The best shape of cluster for the ionic t–V model on a two-dimensional net with four-rings, hexagons and six sites per cell at n = 1/2

Spinless fermions move on an infinite two-dimensional lattice with sites A, B, C, D, E and F in each cell. Each cell's bonds, with the far end's cell offset in brackets, are of three types:
  α: A–B, A–C, A–B(1,0), A–C(1,0)
  β: A–D, D–A(0,1)
  γ: D–E, D–F, D–E(1,0), D–F(1,0)
Coordination numbers are 6 for A and D, and 2 for B, C, E and F.

  H = Σ_bonds [−t T_ij + V q_i q_j] + Σ_sites ε q_i,

with T_ij = c†_i c_j + h.c. and q_i = n_i − ½. Here t = 1 and V = 1; ε = 0.5 on A, E and F; ε = −0.5 on B, C and D. There are n = 1/2 fermions per site, or 3 per cell, and e is the ground-state energy per site.

Which of these clusters of five sites gives the highest lower bound on e? Sites are named by position, so B10 is site B of cell (1,0).
  (a) D00 E00 A01 B01 D01
  (b) A00 B00 D00 E00 A01
  (c) A00 D00 A10 B10 E10
  (d) A00 D00 B10 D10 E10
  (e) A00 B00 C00 D00 E00
  (f) A00 B00 D00 E00 F00

Bounds are rounded outwards (lower ones down, upper ones up). Gaps come from the printed numbers.

Averaging a ground state over the lattice's symmetries keeps its energy and gives equivalent terms equal means. The equivalent sites are B ~ C and E ~ F. So if a cluster operator h has the same total coefficient, for each type of term, as one cell of H − μ Σ q_i, then 6e = ⟨h⟩, which is at least the lowest level λ of h over all sectors of particle number. Each bound has its own best μ, and a cluster's means refer to a mixture of the lowest states of h with the right density. A cell has four α bonds, two β bonds and four γ bonds, so with the sites numbered as listed, equal weights are:
cluster | bonds | shape | weight of a bond (α, β, γ) | of a site (A, B, D, E)
(a) | α 34, β 13 35, γ 12 | tree | 4, 1, 4 | 1, 2, 1/2, 2
(b) | α 12, β 13 35, γ 34 | tree | 4, 1, 4 | 1/2, 2, 1, 2
(c) | α 14 34, β 12, γ 25 | path | 2, 2, 4 | 1/2, 2, 1, 2
(d) | α 13, β 12, γ 25 45 | path | 4, 2, 2 | 1, 2, 1/2, 2
(e) | α 12 13, β 14, γ 45 | tree | 2, 2, 4 | 1, 1, 1, 2
(f) | α 12, β 13, γ 34 35 | tree | 4, 2, 2 | 1, 2, 1, 1

Upper bounds come from trial states. Uncorrelated sites, filled at random so as to minimize just the on-site terms, have energy −2/3. A Hartree–Fock state with about equal densities on equivalent sites gives e ≤ −0.9741. Separate strips holding 9/10 of the bonds, in matrix-product states of bond dimension 20, give e ≤ −0.9556. A gap is the distance from a lower bound to −0.9741, relative to the energy −2/3 + 0.9741 ≈ 0.3074 gained over the uncorrelated sites.

Each bound is at its best μ. N lists the particle numbers in one optimal mixture, with uncertified probabilities.
cluster | equal weights | optimized weights | gap | N | seconds
(a) | −1.7209 | −1.7152 | 241% | 2 (0.39), 3 (0.61) | <0.1
(b) | −1.7209 | −1.7152 | 241% | 2 (0.61), 3 (0.39) | <0.1
(c) | −1.5176 | −1.5128 | 175% | 2 (0.96), 3 (0.04) | <0.1
(d) | −1.5176 | −1.5128 | 175% | 2 (0.04), 3 (0.96) | <0.1
(e) | −1.4743 | −1.4743 | 163% | 2 (0.34), 3 (0.66) | <0.1
(f) | −1.4743 | −1.4743 | 163% | 2 (0.66), 3 (0.34) | <0.1

Clusters (e) and (f) tie for best either way.

The weights of (b), at μ = 0.04, round to
  h = −4 T_12 − 1.33 T_13 − 0.67 T_35 − 4 T_34 + 4 q_1 q_2 + 1.33 q_1 q_3 + 0.67 q_3 q_5 + 4 q_3 q_4 + 0.54 q_1 − 0.08 q_5 − 1.08 q_2 − 0.54 q_3 + 0.92 q_4.
With 0, 1, 2, … fermions the lowest levels are about 2.62, −4.73, −10.292, −10.290, −4.92, 2.38. The proved minimum gives e ≥ −10.2919/6 ≥ −1.7154. A separate certificate, not shown, has less rounded coefficients, and its own minimum over all particle numbers gives −1.7152.

For (e) the weights, at μ = −0.72, round to
  h = −4(T_12 + T_13)/2 − 2 T_14 − 4 T_45 + 4(q_1 q_2 + q_1 q_3)/2 + 2 q_1 q_4 + 4 q_4 q_5 + 1.22 q_1 + 0.44(q_2 + q_3)/2 + 0.22 q_4 + 2.44 q_5.
The levels are about 0.34, −6.04, −8.846, −8.845, −3.81, 4.66. The proved minimum gives e ≥ −8.8456/6 ≥ −1.4743.

The gap 0.5002 of (e) splits among the terms of H by the difference of their uncertified means:
term | coefficient per site | mean in the bound | in the best trial state | part of the gap
T_ij on α bonds | −2/3 | 0.6501 | 0.3284 | 0.214
T_ij on β bonds | −1/3 | 0.2361 | 0.2148 | 0.007
T_ij on γ bonds | −2/3 | 0.9238 | 0.3284 | 0.397
q_i q_j on α bonds | 2/3 | −0.1464 | −0.1693 | −0.015
q_i q_j on β bonds | 1/3 | −0.0479 | −0.1214 | −0.025
q_i q_j on γ bonds | 2/3 | −0.2378 | −0.1693 | 0.046
q_i on A | 1/12 | −0.1311 | −0.3315 | −0.017
q_i on B and C | −1/6 | 0.1511 | 0.4295 | −0.046
q_i on D | −1/12 | 0.1431 | 0.3315 | −0.016
q_i on E and F | 1/6 | −0.1571 | −0.4295 | −0.045

Two shapes can share H, each adding its own λ. Pairing (e) with (d) gives −1.2959, with (f) −1.3120 and with (b) −1.4615, and pairing it with (a) or (c) gains nothing at this precision.

Result: −1.2959 ≤ e ≤ −0.9741, a gap of 105%. The lower bound comes from pairing (e) with (d), by a separate certificate that is not shown.

With V tripled, the optimized bounds become (a) −2.3963, (b) −2.3963, (c) −2.1423, (d) −2.1423, (e) −2.0681 and (f) −2.0681, so the lead is unchanged.